Casimir inequalities for a spin-(5/2, ½, ½, ½) Heisenberg strip with four sites, one triangle, one square and one pendant spin per cell

Each cell n ∈ ℤ has spins aₙ, bₙ, cₙ and dₙ of lengths 5/2, ½, ½ and ½ (ħ = 1), and

H = Σₙ [aₙ·bₙ + aₙ·cₙ + cₙ·aₙ₊₁ + aₙ·dₙ + dₙ·aₙ₊₁ + cₙ·cₙ₊₁].

Bound the ground-state energy per cell, e, in exact rationals by adding angular momenta.

Bounds and percentage ranges are rounded outwards (lower ends down, upper ends up), but a fraction's decimal after ≈ is rounded to the nearest. The gap and percentages come from the printed bounds.

Averaged over n, let x = ⟨aₙ·bₙ⟩, y = ⟨aₙ·cₙ + cₙ·aₙ₊₁⟩/2, z = ⟨aₙ·dₙ + dₙ·aₙ₊₁⟩/2 and u = ⟨cₙ·cₙ₊₁⟩, so that e = x + 2y + 2z + u. A block here is two groups of spins, with one coupling inside each and one between them. The pairs in a group of total length A add up to [A(A + 1) − Σs(s + 1)]/2, and groups of lengths A ≥ B have a scalar product in [−B(A + 1), AB]. A block's lowest level, averaged over its images under the lattice's symmetries, is a linear inequality on the means, and a linear program combines these.

Single bonds give x ≥ −7/4, y ≥ −7/4, z ≥ −7/4 and u ≥ −3/4, so e ≥ −7/4 − 7/2 − 7/2 − 3/4 = −19/2 = −9.5.

Blocks of three spins:
- c₁·(a₁ + a₂) ≥ −½×(5 + 1), so y ≥ −3/2 (the last optimum had −7/4).
- With c₁ + c₂ of length 0 or 1, 2 a₂·(c₁ + c₂) + 7 c₁·c₂ is at least 0 − 21/4 = −21/4 or −7 + 7/4 = −21/4, so 4y + 7u ≥ −21/4 (was −49/4).
- d₁·(a₁ + a₂) ≥ −½×(5 + 1), so z ≥ −3/2 (was −7/4).
Then e = x + (10/7)y + (1/7)(4y + 7u) + 2z ≥ −7/4 − 15/7 − 3/4 − 3 = −107/14 ≈ −7.6429. An optimal point is x = −7/4, y = −3/2, z = −3/2, u = 3/28. Such blocks of four, five or six gain nothing in x, y, z and u alone.

Bring in the uncoupled p = ⟨bₙ·cₙ + cₙ·bₙ₊₁⟩/2, q = ⟨aₙ·bₙ₊₁ + bₙ·aₙ₊₁⟩/2, r = ⟨aₙ·aₙ₊₁⟩ and t = ⟨bₙ·bₙ₊₁⟩, which must cancel in the end:
- With b₁ + c₁ of length 0 or 1, (a₁ + a₂)·(b₁ + c₁) + 6 b₁·c₁ is at least 0 − 9/2 = −9/2 or −6 + 3/2 = −9/2, so x + 2y + 6p + q ≥ −9/2.
- With a₁ + b₁ + a₂ + b₂ of length 0, 1, 2, 3, 4, 5 or 6, 8 c₁·(a₁ + b₁ + a₂ + b₂) + a₁·b₁ + a₁·a₂ + a₁·b₂ + b₁·a₂ + b₁·b₂ + a₂·b₂ is at least −19/2, −33/2, −37/2, −39/2, −39/2, −37/2 or −33/2, so 2x + 16y + 16p + 2q + r + t ≥ −39/2.
- Of the 12 choices of length for b₁ + c₁ + b₂ and a₁ + a₂, 10 (a₁ + a₂)·(b₁ + c₁ + b₂) + 40 (b₁·c₁ + b₁·b₂ + c₁·b₂) + a₁·a₂ is least at (½, 4), (½, 5) and (3/2, 5), the first giving −25 − 30 + 5/4 = −215/4, so 20x + 20y + 80p + 20q + r + 40t ≥ −215/4.
- With a₁ + b₁ and a₂ + b₂ of lengths (2, 2), (2, 3), (3, 2) or (3, 3), −3 (a₁ + b₁)·(a₂ + b₂) + 2 a₁·b₁ + 3 a₂·b₂ is at least −12 − 7/2 − 21/4 = −83/4, −18 − 7/2 + 15/4 = −71/4, −18 + 5/2 − 21/4 = −83/4 or −27 + 5/2 + 15/4 = −83/4, so 5x − 6q − 3r − 3t ≥ −83/4.
- With a₁ + a₂ of length 0, 1, 2, 3, 4 or 5, 10 d₁·(a₁ + a₂) + a₁·a₂ is at least −35/4, −71/4, −83/4, −91/4, −95/4 or −95/4, so 20z + r ≥ −95/4.
- With c₁ + c₂ of length 0 or 1, −2 b₂·(c₁ + c₂) + c₁·c₂ is at least 0 − 3/4 = −3/4 or −1 + 1/4 = −3/4, so u − 4p ≥ −3/4.
Then e = (23/78)x + (2/13)(x + 2y + 6p + q) + (7/78)(2x + 16y + 16p + 2q + r + t) + (1/390)(20x + 20y + 80p + 20q + r + 40t) + (5/78)(5x − 6q − 3r − 3t) + (2/39)(4y + 7u) + (1/10)(20z + r) + (25/39)(u − 4p) ≥ −161/312 − 9/13 − 7/4 − 43/312 − 415/312 − 7/26 − 19/8 − 25/52 = −589/78 ≈ −7.5513. An optimal point is x = −7/4, y = −35/24, z = −463/312, u = 1/12, p = 5/24, q = −13/12, r = 925/156, t = 37/156.

All two-group blocks of up to six among nine consecutive spins (ordered a₁, b₁, c₁, d₁, a₂, …), with 22 unknowns, give e ≥ −7.5088 from 18 inequalities, a separate certificate that is not printed. The uncoupled p, q, r and t were picked with hindsight, by trying subsets of the means in this program's certificate.

From above, take products of blocks in which two groups at full length are coupled to their least total spin. The projection theorem gives the moments, and a bond between blocks has their product. Periods of 1 and 2 cells were searched.
- Single spins, repeated every cell: point a₁ up and b₁, c₁, d₁ down. Then x = −5/4, y = −5/4, z = −5/4 and u = 1/4, so e ≤ −6.
- Pairs, repeated every cell: couple a₁ with b₁ to total spin 2, pointing up, so that ⟨a₁·b₁⟩ = −7/4, ⟨aᶻ₁⟩ = 7/3 and ⟨bᶻ₁⟩ = −1/3; point c₁, d₁ down. Then x = −7/4, y = −7/6, z = −7/6 and u = 1/4, so e ≤ −37/6 ≈ −6.1667.
- Up to five spins, repeated every two cells: couple a₂ + a₃ (spin 5) with b₂ + c₂ + d₂ (spin 3/2) to total spin 7/2, pointing up, so that, for example, ⟨a₂·b₂⟩ = −3/2, ⟨aᶻ₂⟩ = 7/3 and ⟨bᶻ₂⟩ = −7/18; point b₁, c₁, d₁ down. Then x = (−7/6 − 3/2)/2 = −4/3, y = (−2×7/6 − 2×3/2)/4 = −4/3, z = (−2×7/6 − 2×3/2)/4 = −4/3 and u = 7/36, so e ≤ −233/36 ≈ −6.4722.

Numerically, locally translation-invariant density matrices on 9 spins certify e ≥ −7.405 (2 s for the best cluster tried), and a matrix-product state of bond dimension 32 certifies e ≤ −7.316 (1 s). The gap between the rational bounds −7.5088 (from all two-group blocks) and −233/36 is 1.037, about 14% of |e| ≈ 7.316. By the numerical bounds, the rational lower bound's own error is 10 to 19% of that gap.

The matrix-product state has x = −1.7096, y = −1.4538, z = −1.4500, u = 0.2004, p = 0.2272, q = −0.9751, r = 5.3750 and t = 0.1698 (uncertified). Its excess over −589/78, which includes its own error, is the sum of each inequality's slack times its multiplier:

inequality | slack | multiplier | product
x ≥ −7/4 | 0.0404 | 23/78 | 0.0119
x + 2y + 6p + q ≥ −9/2 | 0.2709 | 2/13 | 0.0417
2x + 16y + 16p + 2q + r + t ≥ −39/2 | 0.0498 | 7/78 | 0.0045
20x + 20y + 80p + 20q + r + 40t ≥ −215/4 | 1.3230 | 1/390 | 0.0034
5x − 6q − 3r − 3t ≥ −83/4 | 1.4182 | 5/78 | 0.0909
4y + 7u ≥ −21/4 | 0.8376 | 2/39 | 0.0430
20z + r ≥ −95/4 | 0.1250 | 1/10 | 0.0125
u − 4p ≥ −3/4 | 0.0416 | 25/39 | 0.0267

These products, from the rounded means, add up to 0.2346.

With coupling J on the u bonds, e = x + 2y + 2z + Ju. Keep to coupled pairs. Other blocks then matter too:
- c₂·(c₁ + c₃) ≥ −½×(1 + 1), so u ≥ −1/2.

J | optimal x, y, z, u | e ≥
0 to 7/2 | −7/4, −3/2, −3/2, 3/28 | −31/4 + (3/28)J
7/2 to 4 | −7/4, −7/16, −3/2, −1/2 | −45/8 − (1/2)J